A strict-correlation bound on the ground state of four electrons hopping on 7 sites of a body-centred cubic lattice

A finite lattice model has four spin-½ electrons, at most two per site. With coordinates in units of 1/√3, the sites are A (0,1,0), B (1,0,1), C (1,2,1), D (3,2,1), E (0,1,2), F (2,1,2), G (1,0,3). The Coulomb pair energy 36/r is rounded to w = 36, 31, 22, 19, 18 at squared distances r² = 1, 4/3, 8/3, 11/3, 4. A pair on one site has w = 110. A neutralizing background, −(4/7)Σ_j w_ij, gives the rounded site energies v = A −156, B −173, C −173, D −146, E −171, F −175, G −155. With n_i counting the particles on site i, the Hamiltonian is Ĥ = T + Σ v_i n_i + W, where W is the total repulsion and T hops with amplitude −t = −3 along the bonds AB, AC, BE, BF, CE, CF, DF, EG, FG. E₀ is its lowest eigenvalue.

Bounds are rounded outwards (lower ones down, upper ones up). Gaps come from the printed numbers.

The pair energies are
    A   B   C   D   E   F   G
A 110  36  36  19  31  22  19
B     110  31  22  36  36  31
C         110  31  36  36  22
D             110  19  36  18
E                 110  31  36
F                     110  36
G                         110

Upper bounds. Without hopping, the best configuration (list of occupied sites) is BCDG, with repulsion 31 + 22 + 31 + 31 + 22 + 18 = 155 and site energy −647, so E₀ ≤ −492. A trial vector from diagonalizing 441 states of least |S_z| gives E₀ ≤ −500.47, with ⟨n⟩ = A 0.41, B 0.66, C 0.66, D 0.85, E 0.37, F 0.29, G 0.76. Gaps are relative to the 8.47 that hopping gains.

Lower bounds. For any potential u, Ĥ = (T + Σ (v_i + u_i) n_i) + (W − Σ u_i n_i). The first part describes free fermions, and is at least the sum of its lowest filled levels, which are rounded down here. The second is classical, and is at least its minimum over the 161 configurations.
1. Take u = 0. The filled levels sum to −2·180.14 − 2·173.27 = −706.82. The classical minimum is 142, at ADEG. So E₀ ≥ −564.82 (gap 760%).
2. Take u = −v, which leaves bare hopping. The filled levels sum to −2·8.43 − 2·2.66 = −22.18. The classical minimum is 155 − 647 = −492, at BCDG. So E₀ ≥ −514.18 (gap 162%).
3. Take the mean field of the trial occupations, Σ_{j≠i} w_ij ⟨n_j⟩ + 55⟨n_i⟩, rounded and shifted: u = (0, 19, 19, 2, 14, 23, 5). The filled levels sum to −2·162.74 − 2·157.04 = −639.56. The classical minimum is 155 − 45 = 110, at BCDG. So E₀ ≥ −529.56 (gap 343%).
4. Maximize over u, which is Kohn–Sham theory with the strictly correlated functional, and round: u = (11, 28, 28, 0, 25, 33, 10). The filled levels sum to −2·153.14 − 2·147.54 = −601.36. The classical minimum is 171 − 82 = 89, at ACFG (tied with ADEF and BCDG). So E₀ ≥ −512.36 (gap 140%).

Before u is rounded, mixtures of the free ground states and of the classical minima share one density, A 0.55, B 0.45, C 0.45, D 1.00, E 0.55, F 0.55, G 0.45 (uncertified). The determinant of the filled levels is itself a trial state, with energy at most −450.4, which is worse than not hopping at all. The gap of 11.89 has two sources: the trial vector lies 6.90 above step 4's sum of levels and 4.99 above its classical minimum. Eight of the vector's likeliest configurations are
configuration | repulsion W | Σu | W − Σu above its minimum | probability
BCDG | 31 + 22 + 31 + 31 + 22 + 18 = 155 | 66 | 0 | 0.331
ACDG | 36 + 19 + 19 + 31 + 22 + 18 = 145 | 49 | 7 | 0.071
ABDG | 36 + 19 + 19 + 22 + 31 + 18 = 145 | 49 | 7 | 0.069
BCDE | 31 + 22 + 36 + 31 + 36 + 19 = 175 | 81 | 5 | 0.069
ADEG | 19 + 31 + 19 + 19 + 18 + 36 = 142 | 46 | 7 | 0.065
ADEF | 19 + 31 + 22 + 19 + 36 + 31 = 158 | 69 | 0 | 0.061
BCFG | 31 + 36 + 31 + 36 + 22 + 36 = 192 | 99 | 4 | 0.046
ACFG | 36 + 22 + 19 + 36 + 22 + 36 = 171 | 82 | 0 | 0.035

Changing the hopping, with u optimized anew and each gap relative to that hopping's gain:
t | E₀ ≥, with u = 0 | E₀ ≥, best u | E₀ ≤ | gap
1 | −556.0 | −498.10 | −493.04 | 487%
2 | −560.1 | −505.20 | −496.12 | 220%
3 | −564.9 | −512.36 | −500.47 | 140%
8 | −592.7 | −548.43 | −527.70 | 58%
20 | −670.9 | −636.12 | −604.66 | 28%
80 | −1107.5 | −1078.62 | −1033.58 | 8.3%